Raising a lower bound with cutting planes, one fixed square at a time: one C–H σ bond and one unpaired electron of the cyclopropylmethyl radical

The cyclopropylmethyl radical (C₄H₇, SMILES [CH2]C1CC1, with its heavy atoms numbered from the left). Bond lengths in Å: C1–H6 1.07. We keep 3 electrons in 3 localized ROHF/6-31G orbitals of the doublet, and freeze the other 28. Filled in the mean field: 1 = σ(C1–H6). Half filled: 2 = p(C1). Empty: 3 = σ*(C1–H6).

Let a_p and b_p remove an up and a down electron from orbital p, and E_pq = a_p†a_q + b_p†b_q. Then H = Σ h_pq E_pq + ½ Σ (pq|rs) (E_pq E_rs − δ_qr E_ps) is defined by these rounded integrals, with h_pq = h_qp and (pq|rs) = (qp|rs) = (rs|pq). Any others are set to zero. That can drop small repulsion integrals, apart from their mean field, which we add to h. With that and the rounding, this H is only a model of the active space. Energies are in millihartree.
h11 = −1809, h22 = −1207, h33 = −889, h13 = −90
(11|11) = 693, (11|22) = 459, (11|33) = 646, (22|22) = 511, (22|33) = 453, (33|33) = 651
(12|12) = 41, (13|13) = 158, (23|23) = 25
(11|13) = 3, (22|13) = 100, (33|13) = −11
(12|23) = 27

E₀ is the lowest energy of this finite-basis H for 3 electrons with total spin 1/2. ⟨H⟩ is linear in the moments γ_pq = ⟨E_pq⟩ and Γ(pq|rs) = ⟨E_pq E_rs⟩ − δ_qr γ_ps, the spin-free one- and two-electron reduced density matrices (RDMs). As H is real, we can take the state to be real, with γ_pq = γ_qp and Γ(pq|rs) = Γ(rs|pq) = Γ(qp|sr). Minimizing ⟨H⟩ over all values of the moments that meet a chosen set of necessary conditions is a semidefinite program, and gives a lower bound (the variational 2-RDM method, or bootstrap).

Our operators are the excitations E_pq, the triplet excitations M_pq = √6 b_p†a_q, the singlet pairs S_pq = b_q a_p + b_p a_q, the triplet pairs T_pq = √6 a_q a_p, the hole pairs S† and T†, and c_p = √2 a_p and c†. The square roots only clear fractions. Averaging a state over all directions of its spin leaves γ and Γ unchanged, so we always do so, for trial states too. Then γ and Γ determine the averages of our operators' products. Normal ordering gives
⟨E_pq†E_rs⟩ = δ_pr γ_qs + Γ(qp|rs)
⟨M_pq†M_rs⟩ = 3δ_pr γ_qs − Γ(qp|rs) − 2Γ(qs|rp)
⟨S_pq†S_rs⟩ = Γ(pr|qs) + Γ(ps|qr)
For holes, add 2δ_pq w_rs + 2δ_rs w_pq − δ_ps w_rq − δ_rq w_ps to each Γ(pq|rs), where w = δ − γ.

The N-representability conditions that we impose are:
- Sum rules, two for the number of electrons and one for the total spin: R = Σ γ_pp − 3, R_pq = Σ_r Γ(pq|rr) − 2γ_pq and V = Σ Γ(pq|qp) are zero.
- Box bounds: 0 ≤ γ_pp ≤ 2, 0 ≤ Γ(pp|qq) ≤ 4, and any other γ is within ±1 and Γ within ±2.
- ⟨A†A⟩ ≥ 0 for each single operator A above.
- The square O†O has ⟨O†O⟩ ≥ 0 for every real combination O of the operators in a chosen basis, so that their moment matrix ⟨A†B⟩ is positive semidefinite. It has a block for each type of operator, and the constant 1 counts as type E. Complete blocks give the P (S, T), Q (S†, T†) and G (E, M) conditions.

This H is small enough to diagonalize, so we do that first. To make a trial state, we take the main kets of the exact lowest state, and optimize and round their amplitudes. This trial state, which we don't normalize, gives an upper bound. In its kets, pq creates the singlet pair a_p†b_q† + a_q†b_p†, pp creates a_p†b_p†, and a lone p creates a_p†.
ψ = 100|11 2⟩ − 9|33 2⟩ + 4|23 1⟩ + 2|13 2⟩
Its energy is U ≈ −3270.335, and its correlation energy, counted from its first ket, is 15.3. The orbitals hold 1.98, 1.00 and 0.02 electrons. By the gap we mean U minus the lower bound, and by a gain or loss a rise or fall of the lower bound. We also solve with complete blocks beforehand, and use that bound and E₀ to judge our progress and decide when to stop.

We start with the operators that come nearest to annihilating ψ, those whose ⟨A†A⟩ in ψ is under 0.7 times its average over all states with this number and spin:
Block E: E12, E13, E22, E23, E33
Block M: M11, M12, M13, M23, M33
Block S: all but S11 and S12
Block S†: all but S23† and S33†
Block T: T13, T23
Block T†: T12†, T13†
Block c: c3
Block c†: c1†
The bound is then −3679.

Instead of enlarging the basis, we now add cutting planes: single conditions ⟨O†O⟩ ≥ 0, in which O has up to 4 terms with fixed coefficients. The most violated cut on a few operators is the lowest eigenvector of their moment matrix at the minimizer. We also try 1 − θ times that matrix plus θ times the trial state's, which favours an O that nearly annihilates ψ. The eigenvectors are scaled and rounded to integers.

If the square averages to −v at the minimizer and to s in ψ, then moving the minimizer a fraction v/(v + s) of the way to ψ satisfies the cut. So its gain has the ceiling gap × v/(v + s). At each step we search all the operators, in the basis or not, for small sets that give a violated cut, and shortlist up to ten by cheap estimates that use ψ. We make their cuts for θ = 0, 0.5, 0.8 and 0.95, and discard any that the minimizer satisfies. We try the rest by solving again, and keep the best. Those that we show or work through are picked afterwards: the winner, and a random sample that favours cuts from the same set. Choices are made before rounding, and ties or very near ties are broken arbitrarily. Gains, losses and computed bounds follow from the rounded gaps, so a very small gain or loss shows as zero. Moments, matrix entries, weights and other diagnostics are each rounded from unrounded values, so they can disagree in the last digits, or show as zero when small. Numbers are computed in floating point unless they are called proved. Proved bounds are rounded outwards, and the windows between them come from the printed numbers, as do percentages. By the minimizer we mean the optimal moments, taken near their analytic centre if they aren't unique.

The dual solution is a certificate: it writes ⟨H⟩ as the bound plus nonnegative terms, such as weighted squares. A term's slack is its value in ψ, so the slacks add up to the gap and show where the bound, or ψ, falls short. In a tight certificate, an operator's square can therefore have a large weight only if the operator nearly annihilates ψ. A certificate's split into squares isn't unique, so squares that we quote in different places can come from different splits.

Step 1. The gap is 409. We try 19 cuts, and show 6.
Terms with most slack, taking at most one from each block: 158(2 + Γ(13|13)) has 288; 54(2 + Γ(12|23)) has 105.
The minimizer has Γ(13|13) = −2 (−0.18 in ψ; coefficient 158 in ⟨H⟩, counting every term with this moment). For A = M13 and B = M31,
⟨A†A⟩ = 3γ33 − 2Γ(11|33) − Γ(13|31) = 0
⟨A†B⟩ = −3Γ(13|13) = 6, ⟨B†B⟩ = 3γ11 − 2Γ(11|33) − Γ(13|31) = 6.00
In ψ, these entries are 0.053; 0.53, 5.94.
θ | O | ⟨O†O⟩ | in ψ | ceiling | gain
0 | 2A − B | −18 | 4.0 | 335 | 237
0.8 | 3A − B | −30 | 3.2 | 370 | 263
0.95 | 7A − B | −78 | 1.1 | 403 | 293
0.8 | 3 M13 − M22 | −21 | 2.7 | 362 | 95
0.5 | 2 S33 + S11 | −12 | 2.7 | 334 | 237
0 | 2 S11† + S33† | −12 | 2.7 | 334 | 237
We keep the square of 7 M13 − M31. To see why M13 and M31 go together, note that M13|33 2⟩ = −M31|11 2⟩. These kets have amplitudes −9 and 100 in ψ, so they cancel in M13 − 0.09 M31. Its square averages to 0.0048 in ψ, against 0.053 for M13 alone.

Step 2. The gap is 115.8. We try 16 cuts, and show 7.
Terms with most slack: 54(2 + Γ(12|23)) has 105.
The minimizer has Γ(12|23) = −2 (−0.06 in ψ; coefficient 54 in ⟨H⟩). For A = M13 and B = M22,
⟨A†A⟩ = 3γ33 − 2Γ(11|33) − Γ(13|31) = 0.005
⟨A†B⟩ = −2Γ(12|23) − Γ(13|22) = 4.04, ⟨B†B⟩ = 3γ22 − 3Γ(22|22) = 3.00
In ψ, these entries are 0.053; 0.13, 3.
θ | O | ⟨O†O⟩ | in ψ | ceiling | gain
0 | 3A − 2B | −36 | 11 | 89 | 81.6
0.5 | 2A − B | −13 | 2.7 | 96 | 88.3
0.8 | 3A − B | −21 | 2.7 | 103 | 95.1
0.95 | 7A − B | −53 | 3.8 | 108 | 102.8
0.5 | 2 E12 + E32 | −7.0 | 0.78 | 104 | 94.5
0.8 | 2 S23 + S12 | −7.2 | 0.78 | 104 | 94.3
0.95 | 5 S12† + S23† | −19 | 0.6 | 112 | 102.4
We keep the square of 7 M13 − M22. Since M13 puts an electron into the nearly full σ(C1–H6), it nearly annihilates ψ, and its square averages to only 0.053 there.

Step 3. The gap is 13.03. We try 10 cuts, and show 5.
Slack in each block or other part of the certificate, leaving out any that rounds to zero: single operators 0.1, E 0.6, M 0.6, cuts 11.2, S 0.2, S† 0.3.
The minimizer has γ33 = 0.000 (0.018 in ψ). For A = M13, B = M22 and C = M31,
⟨A†A⟩ = 3γ33 − 2Γ(11|33) − Γ(13|31) = 0.001
⟨A†B⟩ = −2Γ(12|23) − Γ(13|22) = 0.22, ⟨B†B⟩ = 3γ22 − 3Γ(22|22) = 3.00
⟨A†C⟩ = −3Γ(13|13) = 0.43, ⟨B†C⟩ = −2Γ(12|23) − Γ(13|22) = 0.22, ⟨C†C⟩ = 3γ11 − 2Γ(11|33) − Γ(13|31) = 6.00
In ψ, these entries are 0.0528; 0.1294, 3; 0.534, 0.13, 5.94.
θ | O | ⟨O†O⟩ | in ψ | ceiling | gain
0 | 12A − B − C | −6.0 | 0.88 | 11.4 | 7.37
0.5 | 22A − 2C − B | −19 | 0.1 | 13.0 | 5.51
0 | 12 E13 + E31 | −1.4 | 0.01 | 12.9 | 0.66
0.5 | 11 S33 + S11 | −2.3 | <0.01 | 13.0 | 0.75
0.5 | 11 S11† + S33† | −2.3 | <0.01 | 13.0 | 0.77
We keep the square of 12 M13 − M22 − M31.

Step 4. The gap is 5.66. We try 9 cuts, and show 6.
Slack by part: single operators 0.1, E 1.6, M 0.7, cuts 2.8, S 0.2, S† 0.3.
The minimizer has γ33 = 0.000 (0.018 in ψ). For A = M13 and B = M31,
⟨A†A⟩ = 3γ33 − 2Γ(11|33) − Γ(13|31) = 0.000
⟨A†B⟩ = −3Γ(13|13) = 0.429, ⟨B†B⟩ = 3γ11 − 2Γ(11|33) − Γ(13|31) = 6.00
In ψ, these entries are 0.0528; 0.534, 5.94.
θ | O | ⟨O†O⟩ | in ψ | ceiling | gain
0 | 12A − B | −4.3 | 0.73 | 4.8 | 2.08
0.5 | 11A − B | −3.4 | 0.58 | 4.8 | 2.28
0.5 | 11 E13 + E31 | −1.1 | <0.01 | 5.7 | 2.17
0.5 | 11 S33 + S11 | −2.3 | <0.01 | 5.7 | 2.22
0 | 26 S23 − S12 | −0.63 | 12 | 0.28 | 0.03
0 | 12 S11† + S33† | −2.9 | 0.03 | 5.6 | 2.05
We keep the square of 11 M13 − M31.

Step 5. The gap is 3.38. We try 22 cuts, and show 7.
The minimizer has γ13 = 0.17 (0.00 in ψ; coefficient −180 in ⟨H⟩). For A = M33, B = M13 and C = M31,
⟨A†A⟩ = 3γ33 − 3Γ(33|33) = 0.003
⟨A†B⟩ = −3Γ(13|33) = −0.011, ⟨B†B⟩ = 3γ33 − 2Γ(11|33) − Γ(13|31) = 0.077
⟨A†C⟩ = 3γ13 − 3Γ(13|33) = 0.494, ⟨B†C⟩ = −3Γ(13|13) = 0.69, ⟨C†C⟩ = 3γ11 − 2Γ(11|33) − Γ(13|31) = 5.92
In ψ, these entries are 0.0071; 0, 0.05285; 0, 0.5344, 5.942.
θ | O | ⟨O†O⟩ | in ψ | ceiling | gain
0 | 5A + 4B − C | −3.7 | 2.7 | 1.95 | 0.12
0.5 | 7A + 6B − C | −7.3 | 1.8 | 2.71 | 0.17
0.8 | 8B + 8A − C | −9.3 | 1.2 | 3.0 | 0.19
0.95 | 10B + 7A − C | −8.5 | 0.89 | 3.1 | 0.20
0.5 | 8 E12 + E32 | −1.5 | 0.70 | 2.30 | 0.18
0 | 9 M13 − M31 | −0.31 | 0.60 | 1.15 | 0.28
0.95 | 10 S13 − 10 S33 − S11 | −8.4 | 0.04 | 3.4 | 0.21
We keep the square of 9 M13 − M31.

Step 6. The gap is 3.10. We try 24 cuts, and show 6.
Slack by part: single operators 0.09, E 0.13, M 0.55, cuts 1.81, S 0.21, S† 0.31.
The minimizer has γ13 = 0.15 (0.00 in ψ; coefficient −180 in ⟨H⟩) and Γ(12|23) = −0.14 (−0.06 in ψ; coefficient 54 in ⟨H⟩). For A = S12† and B = S23†,
⟨A†A⟩ = 2 − γ11 − γ22 + Γ(11|22) + Γ(12|21) = 0
⟨A†B⟩ = −γ13 + Γ(12|23) + Γ(13|22) = −0.149, ⟨B†B⟩ = 2 − γ22 − γ33 + Γ(22|33) + Γ(23|32) = 1.00
In ψ, these entries are 0.0116; −0.0647, 0.99.
θ | O | ⟨O†O⟩ | in ψ | ceiling | gain
0 | 6A + B | −0.79 | 0.63 | 1.72 | 0.13
0.5 | 8A + B | −1.4 | 0.70 | 2.07 | 0.17
0.8 | 10A + B | −2.0 | 0.86 | 2.17 | 0.19
0.95 | 11A + B | −2.3 | 1.0 | 2.16 | 0.20
0.8 | 9 S13 − 8 S33 − S11 | −6.1 | 0.31 | 3.0 | 0.16
0.5 | 8 S13† + 6 S11† + S33† | −3.5 | 0.84 | 2.50 | 0.10
We keep the square of 11 S12† + S23†. Note that S12†|23 1⟩ = −S23†|11 2⟩ and S12†|13 2⟩ = −S23†|11 2⟩. In ψ, |23 1⟩, |13 2⟩ and |11 2⟩ have amplitudes 4, 2 and 100, so they cancel in S12† + 0.06 S23†. Its square averages to 0.0074 in ψ, against 0.012 for S12† alone.

Step 7. The gap is 2.898. We try 18 cuts, and show 7.
The minimizer has Γ(23|23) = −0.004 (0.000 in ψ; coefficient 25 in ⟨H⟩) and Γ(13|13) = −0.200 (−0.178 in ψ; coefficient 158 in ⟨H⟩). For A = S33, B = S22 and C = S11,
⟨A†A⟩ = 2Γ(33|33) = 0.040
⟨A†B⟩ = 2Γ(23|23) = −0.0082, ⟨B†B⟩ = 2Γ(22|22) = 0.002
⟨A†C⟩ = 2Γ(13|13) = −0.400, ⟨B†C⟩ = 2Γ(12|12) = −0.008, ⟨C†C⟩ = 2Γ(11|11) = 3.96
In ψ, these entries are 0.032; 0, 0; −0.356, 0, 3.96.
θ | O | ⟨O†O⟩ | in ψ | ceiling | gain
0 | 9A + 8B + C | −1.2 | 0.14 | 2.60 | 0.156
0.5 | 10A + 9B + C | −1.5 | 0.04 | 2.82 | 0.163
0.8 | 11A + 10B + C | −1.8 | <0.01 | 2.90 | 0.156
0.5 | 8 M11 + 8 M13 − M31 | −3.4 | 1.2 | 2.14 | 0.033
0.95 | 11 S33 + 9 S22 + 6 S13 + S11 | −2.4 | <0.01 | 2.90 | 0.044
0.8 | 10 S11† − 10 S13† + S33† | −3.6 | 0.04 | 2.87 | 0.042
0.5 | 10 S11† + 9 S22† + S33† | −1.6 | 0.04 | 2.83 | 0.171
We keep the square of 10 S11† + 9 S22† + S33†. Note that S11†|33 2⟩ = S33†|11 2⟩. These kets have amplitudes −9 and 100 in ψ, so they cancel in S11† + 0.09 S33†. Its square averages to 0 in ψ, against 0.032 for S11† alone.

Step 8. The gap is 2.727. We try 19 cuts, and show 4.
The minimizer has Γ(13|13) = −0.200 (−0.178 in ψ; coefficient 158 in ⟨H⟩). For A = M13 and B = M31,
⟨A†A⟩ = 3γ33 − 2Γ(11|33) − Γ(13|31) = 0.0600
⟨A†B⟩ = −3Γ(13|13) = 0.600, ⟨B†B⟩ = 3γ11 − 2Γ(11|33) − Γ(13|31) = 5.94
In ψ, these entries are 0.0528; 0.534, 5.94.
θ | O | ⟨O†O⟩ | in ψ | ceiling | gain
0 | 10A − B | −0.060 | 0.54 | 0.273 | 0.063
0 | 10 S33 + S11 | −0.11 | 0.040 | 2.00 | 0.084
0.8 | 10 S11† − 10 S13† + S33† | −3.5 | 0.04 | 2.70 | 0.041
0.8 | 11 S11† + S33† | −0.079 | 0.0004 | 2.71 | 0.024
We keep the square of 10 S33 + S11. Note that S33|33 2⟩ = S11|11 2⟩. These kets have amplitudes −9 and 100 in ψ, so they cancel in S33 + 0.09 S11. Its square averages to 0 in ψ, against 0.032 for S33 alone.

Step 9. The gap is 2.643. We try 18 cuts, and show 7.
Terms with most slack: the square of M33 + 0.3 M11 + 0.17 M13 with weight 106 has 1.1; the square of M13 − 0.08 M22 − 0.08 M31 with weight 170 has 1.0.
The minimizer has Γ(13|22) = −0.06 (0.00 in ψ; coefficient 200 in ⟨H⟩). For A = E13, B = E22, C = E11 and D = E31,
⟨A†A⟩ = γ33 + Γ(13|31) = 0.01970
⟨A†B⟩ = Γ(13|22) = −0.0561, ⟨B†B⟩ = γ22 + Γ(22|22) = 1.000
⟨A†C⟩ = γ13 + Γ(11|13) = −0.100, ⟨B†C⟩ = Γ(11|22) = 1.980, ⟨C†C⟩ = γ11 + Γ(11|11) = 3.96
⟨A†D⟩ = Γ(13|13) = −0.1976, ⟨B†D⟩ = Γ(13|22) = −0.056, ⟨C†D⟩ = Γ(11|13) = −0.05, ⟨D†D⟩ = γ11 + Γ(13|31) = 1.979
In ψ, these entries are 0.01603; 0, 1; 0, 1.9816, 3.96; −0.1781, 0, 0, 1.979.
θ | O | ⟨O†O⟩ | in ψ | ceiling | gain
0 | 17A + 9B − 4C + 2D | −2.8 | 2.1 | 1.51 | 0.024
0.5 | 28A + 11B − 5C + 3D | −6.5 | 2.5 | 1.91 | 0.032
0.8 | 10A + 2B − C + D | −0.33 | 0.054 | 2.27 | 0.071
0.95 | 40A + 4D + 2B − C | −1.5 | 0.35 | 2.14 | 0.063
0.95 | 11 M13 + 4 M11 − M31 | −1.7 | 0.69 | 1.88 | 0.032
0.5 | 9 S11† − 9 S13† + S33† | −2.8 | 0.14 | 2.52 | 0.035
0.95 | 11 S11† + S33† | −0.24 | <0.001 | 2.64 | 0.040
We keep the square of 10 E13 + 2 E22 − E11 + E31. Note that E13|33 2⟩ = E31|11 2⟩. These kets have amplitudes −9 and 100 in ψ, so they cancel in E13 + 0.09 E31. Its square averages to 0 in ψ, against 0.016 for E13 alone.

Step 10. The gap is 2.572. We try 20 cuts, and show 7.
The minimizer has γ13 = 0.09 (0.00 in ψ; coefficient −180 in ⟨H⟩). For A = M11, B = M13 and C = M31,
⟨A†A⟩ = 3γ11 − 3Γ(11|11) = 0.003
⟨A†B⟩ = 3γ13 − 3Γ(11|13) = −0.006, ⟨B†B⟩ = 3γ33 − 2Γ(11|33) − Γ(13|31) = 0.056
⟨A†C⟩ = −3Γ(11|13) = −0.288, ⟨B†C⟩ = −3Γ(13|13) = 0.576, ⟨C†C⟩ = 3γ11 − 2Γ(11|33) − Γ(13|31) = 5.94
In ψ, these entries are 0.007; 0, 0.0528; 0, 0.534, 5.94.
θ | O | ⟨O†O⟩ | in ψ | ceiling | gain
0 | 8A − 6B + C | −2.8 | 1.9 | 1.53 | 0.086
0.5 | 8A − 8B + C | −3.3 | 1.2 | 1.89 | 0.124
0.8 | 10B − 8A − C | −3.4 | 1.0 | 1.99 | 0.150
0.95 | 11B − 4A − C | −1.7 | 0.69 | 1.83 | 0.159
0.5 | 7 M13 + 7 M33 − 5 M11 − M31 | −6.2 | 1.4 | 2.10 | 0.146
0.95 | 10 M13 + 5 M33 − M31 | −3.4 | 0.72 | 2.12 | 0.192
0.95 | 11 S13 − 11 S33 − S11 | −5.2 | <0.01 | 2.57 | 0.217
We keep the square of 11 S13 − 11 S33 − S11. Since S33 takes an electron from the nearly empty σ*(C1–H6), it nearly annihilates ψ, and its square averages to only 0.032 there.

Step 11. The gap is 2.355. We try 17 cuts, and show 7.
The minimizer has γ13 = −0.009 (0.000 in ψ; coefficient −180 in ⟨H⟩) and γ33 = 0.011 (0.018 in ψ). For A = M13, B = M11, C = M31 and D = M22,
⟨A†A⟩ = 3γ33 − 2Γ(11|33) − Γ(13|31) = 0.03324
⟨A†B⟩ = 3γ13 − 3Γ(11|13) = −0.0022, ⟨B†B⟩ = 3γ11 − 3Γ(11|11) = 0.000
⟨A†C⟩ = −3Γ(13|13) = 0.4540, ⟨B†C⟩ = −3Γ(11|13) = 0.024, ⟨C†C⟩ = 3γ11 − 2Γ(11|33) − Γ(13|31) = 5.966
⟨A†D⟩ = −2Γ(12|23) − Γ(13|22) = 0.1298, ⟨B†D⟩ = −Γ(11|22) − 2Γ(12|21) = 0.005, ⟨C†D⟩ = −2Γ(12|23) − Γ(13|22) = 0.13, ⟨D†D⟩ = 3γ22 − 3Γ(22|22) = 3.00
In ψ, these entries are 0.05285; 0, 0.0071; 0.5344, 0, 5.942; 0.1294, −0.0048, 0.13, 3.
θ | O | ⟨O†O⟩ | in ψ | ceiling | gain
0 | 24A + 12B − 2C − D | −5.8 | 1.4 | 1.90 | 0.464
0.5 | 23A + 7B − 2C − D | −4.2 | 0.54 | 2.09 | 0.782
0.8 | 23A + 3B − 2C − D | −3.4 | 0.22 | 2.21 | 1.093
0.95 | 20A − 2C − D | −0.83 | 0.50 | 1.47 | 0.072
0.5 | 12 E13 + 8 E22 + E31 − 8 | −0.34 | 0.013 | 2.27 | 0.091
0.5 | 11 M13 + 7 M11 − M31 | −0.65 | 0.93 | 0.97 | 0.130
0 | 12 S11† − 10 S13† + S33† | −0.82 | 0.025 | 2.29 | 0.096
We keep the square of 23 M13 + 3 M11 − 2 M31 − M22.

Steps 12 to 17, showing only what we keep:
step | gap | θ | O | ⟨O†O⟩ | in ψ | ceiling | gain
12 | 1.262 | 0.8 | 20 S13 − 10 S33 − S11 | −1.1 | 0.04 | 1.22 | 0.195
13 | 1.067 | 0.8 | 20 M13 − 2 M31 − M22 | −2.8 | 0.50 | 0.91 | 0.077
14 | 0.990 | 0 | 31 M13 + 25 M33 − 3 M31 − 2 M22 | −5.2 | 7.3 | 0.41 | 0.189
15 | 0.801 | 0.5 | 22 S22† + 11 S11† + S33† | −1.2 | <0.01 | 0.80 | 0.028
16 | 0.773 | 0.5 | 10 S23 + S12 | −0.88 | 0.86 | 0.39 | 0.014
17 | 0.759 | 0.5 | 40 S22† + 10 S11† + S33† | −0.55 | 0.040 | 0.71 | 0.011

With 17 cuts, the bound is −3271.083 and the gap is 0.748. We stop here, because our limited search finds no candidate that gains much, though a wider one might. These are the cuts' weights in the final certificate, and what each is now worth:
step | gain when added | weight now | loss if removed now
1 | 293 | 0 | 0.000
2 | 102.8 | 0 | 0.000
3 | 7.37 | 0 | 0.000
4 | 2.28 | 0 | 0.000
5 | 0.28 | 0 | 0.000
6 | 0.20 | 0.17 | 0.205
7 | 0.171 | 0 | 0.000
8 | 0.084 | 0 | 0.000
9 | 0.071 | 0 | 0.000
10 | 0.217 | 0 | 0.000
11 | 1.093 | 0.49 | 1.501
12 | 0.195 | 0 | 0.000
13 | 0.077 | 0.00062 | 0.001
14 | 0.189 | 0.038 | 0.163
15 | 0.028 | 0 | 0.000
16 | 0.014 | 0.023 | 0.018
17 | 0.011 | 0.021 | 0.011
Putting the cuts' terms into the basis instead (8 more operators), so that the solver can choose the coefficients, leaves a gap of 0.628.

For comparison, we can always take the most violated cut that we find, with θ = 0. To offset the factors √6, we divide the violations in blocks M, T and T† by 3 before comparing them. That gives these cuts and gaps: 2 S33 + S11 → 172.0; E21 + E23 → 91.0; 4 S33 + S11 → 51.6; 2 E12 + E32 → 38.0; 4 S23 + S12 → 31.4; 7 S11† + S33† → 15.49; 4 S12† + S23† → 13.99; 12 S33 + S11 → 7.70; 8 S11† + 6 S22† + S33† → 7.25; 7 S12† + S23† → 6.46. After as many cuts, the search above had 2.355.

Completing every block, which gives all of P, Q and G, would leave a gap of 0.628. Adding the T1 and T2 conditions as well, ⟨O†O + OO†⟩ ≥ 0 for every cubic O, would leave 0.023.

For a proof in whole numbers, we take the conditions that we chose, and leave out operators or split blocks wherever that loses little. We then search for whole numbers near their sum-of-squares certificate for 10000⟨H⟩, by lattice reduction and simulated annealing, having found nothing good enough for 10⟨H⟩, 20⟨H⟩, 40⟨H⟩, 100⟨H⟩, 400⟨H⟩, 1000⟨H⟩ or 4000⟨H⟩. Each Gram matrix Z below is given by its lower triangle. It is positive semidefinite, since in Gaussian elimination every pivot is positive, and so Σ Z_AB ⟨A†B⟩ ≥ 0.

S13: 2703827
S22: 135000 524650
S33: −88497 52260 10407
Pivots: 2703827, 517910, 1308

S13†: 1713875
S11†: 46267 2590
Pivots: 1713875, 1341

Single squares, with |O|² = O†O: 96269|M11|² + 4852|23 M13 + 3 M11 − 2 M31 − M22|² + 89|20 M13 − 2 M31 − M22|² + 375|31 M13 + 25 M33 − 3 M31 − 2 M22|² + 252|10 S23 + S12|² + 1681|11 S12† + S23†|² + 256|40 S22† + 10 S11† + S33†|²
Sum rules: −9040113 R + 3754371 R11 + 1708988 R13 + 602864 R22 + 3862411 R33 + 74060 V
Subtract the averages of all these from 10000⟨H⟩. For example, these coefficients of 10000⟨H⟩ split as follows:
γ13: −1800000 = 1802996 (single squares) − 185068 (S†) − 3417976 (sum rules) + 48 (remainder)
Γ(11|13): 60000 = −1834056 (single squares) + 185068 (S†) + 1708988 (sum rules)
Γ(12|12): 410000 = 409600 (single squares) + 400 (remainder)
Γ(12|21): 410000 = 261877 (single squares) + 148120 (sum rules) + 3 (remainder)
Γ(12|23): 540000 = 539998 (single squares) + 2 (remainder)
Γ(12|32): 540000 = 540000 (S)
Γ(13|13): 1580000 = 1580002 (single squares) − 2 (remainder)
Γ(13|22): 2000000 = 291010 (single squares) + 1708988 (sum rules) + 2 (remainder)
Γ(13|31): 1580000 = −2985822 (single squares) + 2703827 (S) + 1713875 (S†) + 148120 (sum rules)
Γ(23|32): 250000 = 101881 (single squares) + 148120 (sum rules) − 1 (remainder)
The remainder is −32710437 − 337γ11 + 48γ13 + 341γ33 + 397160Γ(11|33) + 400Γ(12|12) + 3Γ(12|21) + 2Γ(12|23) − 2Γ(13|13) + 2Γ(13|22) + 28899Γ(22|22) + 344Γ(22|33) − Γ(23|32) + 328Γ(33|33), which by the box bounds is at least −32711979.
So E₀ ≥ −32711979/10000. The computed bound was −3271.083, so this shorter proof gives up 0.115.

With the trial state, we have proved −3271.198 ≤ E₀ ≤ −3270.335, a window of 0.863, or 5.6% of ψ's correlation energy. Our earlier diagonalization gave E₀ ≈ −3270.359, so the lower bound is off by 0.839 and the upper by 0.024.